Classical Heisenberg spins on the cubic lattice of linked octahedra, with J₁, J₂, J₃ and J₄

The infinite cubic lattice of linked octahedra consists of the integer points (x, y, z) with exactly two coordinates divisible by 3, with metric R² = x² + y² + z². Each site has a classical unit vector S in three dimensions, and H = Σ J Sᵢ·Sⱼ, counting each pair once, with couplings labelled by symmetry class.

class | R² | example | pairs per site
1 | 1 | (1,0,0) to (2,0,0) | 1/2
2 | 2 | (1,0,0) to (0,1,0) | 2
3 | 4 | (−1,0,0) to (1,0,0) | 1/2
4 | 5 | (2,0,0) to (0,1,0) | 4

Bound the ground-state energy per site, E₀, for (J₁, J₂, J₃, J₄) = (20, 18, 15, 3), (6, −2, 1, −1), (10, 1, 1, −1) and (10, 2, 2, 1).

Decimal bounds are rounded outwards (lower ones down, upper ones up). Gaps come from the printed bounds.

The Luttinger–Tisza method relaxes |S| = 1 on every site to ⟨|S|²⟩ = 1 on average. The energy is then a quadratic form in Fourier modes, so E₀ ≥ min λ(k), where λ is the lowest eigenvalue of Λ = ½ Σ J e^(ik·r), summed over the separations r from one sublattice to another. Here k·r = ux + vy + wz, and the sublattices are those of (0,0,1), (0,1,0), (1,0,0), (0,0,2), (0,2,0) and (2,0,0). The nonzero upper entries are
Λ₁₂ = (1/2)J₂ e^(i(v−w)) + (1/2)J₄(e^(i(v+2w)) + e^(i(−2v−w)))
Λ₁₃ = (1/2)J₂ e^(i(u−w)) + (1/2)J₄(e^(i(u+2w)) + e^(i(−2u−w)))
Λ₁₄ = (1/2)J₁ e^(iw) + (1/2)J₃ e^(−2iw)
Λ₁₅ = Λ₂₄ = (1/2)J₂ e^(i(−v−w)) + (1/2)J₄(e^(i(2v−w)) + e^(i(−v+2w)))
Λ₁₆ = Λ₃₄ = (1/2)J₂ e^(i(−u−w)) + (1/2)J₄(e^(i(2u−w)) + e^(i(−u+2w)))
Λ₂₃ = (1/2)J₂ e^(i(u−v)) + (1/2)J₄(e^(i(u+2v)) + e^(i(−2u−v)))
Λ₂₅ = (1/2)J₁ e^(iv) + (1/2)J₃ e^(−2iv)
Λ₂₆ = Λ₃₅ = (1/2)J₂ e^(i(−u−v)) + (1/2)J₄(e^(i(2u−v)) + e^(i(−u+2v)))
Λ₃₆ = (1/2)J₁ e^(iu) + (1/2)J₃ e^(−2iu)
Λ₄₅ = (1/2)J₂ e^(i(−v+w)) + (1/2)J₄(e^(i(2v+w)) + e^(i(−v−2w)))
Λ₄₆ = (1/2)J₂ e^(i(−u+w)) + (1/2)J₄(e^(i(2u+w)) + e^(i(−u−2w)))
Λ₅₆ = (1/2)J₂ e^(i(−u+v)) + (1/2)J₄(e^(i(2u+v)) + e^(i(−u−2v)))

Symmetric points of the zone, with some exact eigenvalues, are:
k₁ = (0°, 0°, 0°): (J₁ − 2J₂ + J₃ − 4J₄)/2 (×2), (−J₁ − J₃)/2 (×3), (J₁ + 4J₂ + J₃ + 8J₄)/2
k₂ = (60°, 0°, 0°): (J₁ − 2J₂ + J₃ − 4J₄)/2, (−J₁ − J₃)/2 (×2), (J₁ − J₃)/2, and two more
k₃ = (60°, 60°, 0°): (−J₁ − J₃)/2, (J₁ − J₃)/2 (×2), (J₃ + 4J₄ − J₁ − 2J₂)/2, and two more
k₄ = (60°, 60°, 60°): (4J₂ + J₃ − J₁ − 8J₄)/2, (J₁ − J₃)/2 (×3), (J₃ + 4J₄ − J₁ − 2J₂)/2 (×2)

For (20, 18, 15, 3), in terms of each class's mean C = ⟨Sᵢ·Sⱼ⟩, the energy per site is E = 10C₁ + 36C₂ + (15/2)C₃ + 12C₄ ≥ −131/2. A squared sum of the spins a, b, c, … of a cluster is never negative, and averaging it over the cluster's symmetry images constrains these means. Brackets give the classes of its pairs. Elaborate squares can do better than simple ones, but are listed only where they match the best bound from λ.
On the regular octahedron a (0,0,−1), b (0,−1,0), c (−1,0,0), d (1,0,0), e (0,1,0), f (0,0,1) [ab, ac, ad, ae, bc, bd, bf, ce, cf, de, df, ef in class 2; af, be, cd in 3], ⟨|a + b + c + d + e + f|²⟩ = 6 + 24C₂ + 6C₃, so L₁ = 1 + 4C₂ + C₃ ≥ 0.
On the 6-site cluster a (0,0,−1), b (0,−1,0), c (1,0,0), d (2,0,0), e (0,1,0), f (0,0,1) [cd in 1; ab, ac, ae, bc, bf, ce, cf, ef in 2; af, be in 3; ad, bd, de, df in 4], ⟨|a + b + 2c + 2d + e + f|²⟩ = 12 + 8C₁ + 24C₂ + 4C₃ + 16C₄, so L₂ = 3 + 2C₁ + 6C₂ + C₃ + 4C₄ ≥ 0. So E + 35/2 = (9/2)L₁ + 3L₂ + 4(1 + C₁) ≥ 0.
In floating point, λ = −35/2, −35/2, −35/2, −29/2 at the symmetric points. The least found is −35/2, at k₁, k₂ and k₃.
Collinear spins at azimuth k·r + φ on the site at r (one φ for each sublattice), with k = (0°, 0°, 0°), φ = (0°, 180°, 180°, 180°, 0°, 0°), all at polar angle 90° (as whenever none is given), have C = (−1, 0, −1, 0) and E = −35/2. So E₀ = −35/2. Relative to the size of the upper bound, the gaps were 274% (bonds) and 0 (squares). The lower bound used only ⟨|S|²⟩ = 1, so it holds for every mode. The uniform mode has eigenvalue 131/2, so at magnetization M, E ≥ −35/2 + 83M², and a field h ≥ 166, which adds −hM, saturates the spins.

For (6, −2, 1, −1), E = 3C₁ − 4C₂ + (1/2)C₃ − 4C₄ ≥ −23/2.
On a (0,−1,0), b (1,0,0), c (2,0,0), d (0,1,0) [bc in 1; ab, bd in 2; ad in 3; ac, cd in 4], ⟨|b + c − a − d|²⟩ = 4 + 2C₁ − 4C₂ + 2C₃ − 4C₄, so L₃ = 2 + C₁ − 2C₂ + C₃ − 2C₄ ≥ 0.
On (1,0,0), (2,0,0), (0,1,0) [ab in 1; ac in 2; bc in 4], L₄ = ⟨|a + b − c|²⟩ = 3 + 2C₁ − 2C₂ − 2C₄ ≥ 0.
On the tetrahedron a (1,0,0), b (2,0,0), c (0,1,0), d (0,0,1) [ab in 1; ac, ad, cd in 2; bc, bd in 4], L₅ = ⟨|2a + b − c − d|²⟩ = 7 + 4C₁ − 6C₂ − 4C₄ ≥ 0.
On the sites of L₅, ⟨|a + b − c − d|²⟩ = 4 + 2C₁ − 2C₂ − 4C₄, so L₆ = 2 + C₁ − C₂ − 2C₄ ≥ 0. So E + 21/4 = (1/2)L₃ + (1/2)L₄ + (1/4)L₅ + (1/2)L₆ ≥ 0.
Here λ = −9/2, −9/2, −3.6231, −5/2 at the symmetric points. The least found is −4.5774, at k = (24.4°, 0°, 0°). A grid of N steps along each reciprocal period misses at most B(2π/N)²/8, where B sums bounds on Λ's second derivatives in those phases. With B = 19/3, the grids N = 8, 64, 8192 (refined only where needed, in interval arithmetic) have the least λ = −4.5716, −4.5774, −4.5774, and so prove E₀ ≥ −5.06, −4.5851, −4.5775, in 6 s. The eigenvector there would need |S|² = (0.66, 0.66, 1.68, 0.66, 0.66, 1.68) on the sublattices.
Coplanar spins with k = (8.8°, 8.8°, 8.8°), φ = (0°, 0°, 0°, 53.9°, 53.9°, 53.9°) have C = (0.45865, 0.90296, 0.80593, 0.67718) and E ≤ −4.5416. So −4.5775 ≤ E₀ ≤ −4.5416. The gaps were 153% (bonds), 16% (squares) and 0.79% (Luttinger–Tisza).

For (10, 1, 1, −1), E = 5C₁ + 2C₂ + (1/2)C₃ − 4C₄ ≥ −23/2.
On the tetrahedron a (−1,0,0), b (1,0,0), c (0,2,0), d (0,0,1) [ad, bd in 2; ab in 3; ac, bc, cd in 4], ⟨|a + b − 2c + 2d|²⟩ = 10 + 8C₂ + 2C₃ − 16C₄, so L₇ = 5 + 4C₂ + C₃ − 8C₄ ≥ 0. So E + 15/2 = (1/2)L₇ + 5(1 + C₁) ≥ 0.
Here λ = −11/2, −11/2, −15/2, −15/2 at the symmetric points. The least found is −15/2, at k₃ and k₄.
Coplanar spins with k = (60°, 60°, 60°), φ = (0°, −120°, 120°, 120°, 0°, −120°) have C = (−1, −1/2, 1, 1/2) and E = −15/2. So E₀ = −15/2. The gaps were 53% (bonds) and 0 (squares).

For (10, 2, 2, 1), E = 5C₁ + 4C₂ + C₃ + 4C₄ ≥ −14.
On the sites of L₃, ⟨|a + 2b + 2c + d|²⟩ = 10 + 8C₁ + 8C₂ + 2C₃ + 8C₄, so L₈ = 5 + 4C₁ + 4C₂ + C₃ + 4C₄ ≥ 0. So E + 6 = L₈ + (1 + C₁) ≥ 0.
Here λ = −6, −6, −6, −4 at the symmetric points. The least found is −6, at k₁, k₂ and k₃.
Collinear spins with k = (0°, 0°, 0°), φ = (0°, 0°, 0°, 180°, 180°, 180°) have C = (−1, 0, −1, 0) and E = −6. So E₀ = −6. The gaps were 133% (bonds) and 0 (squares).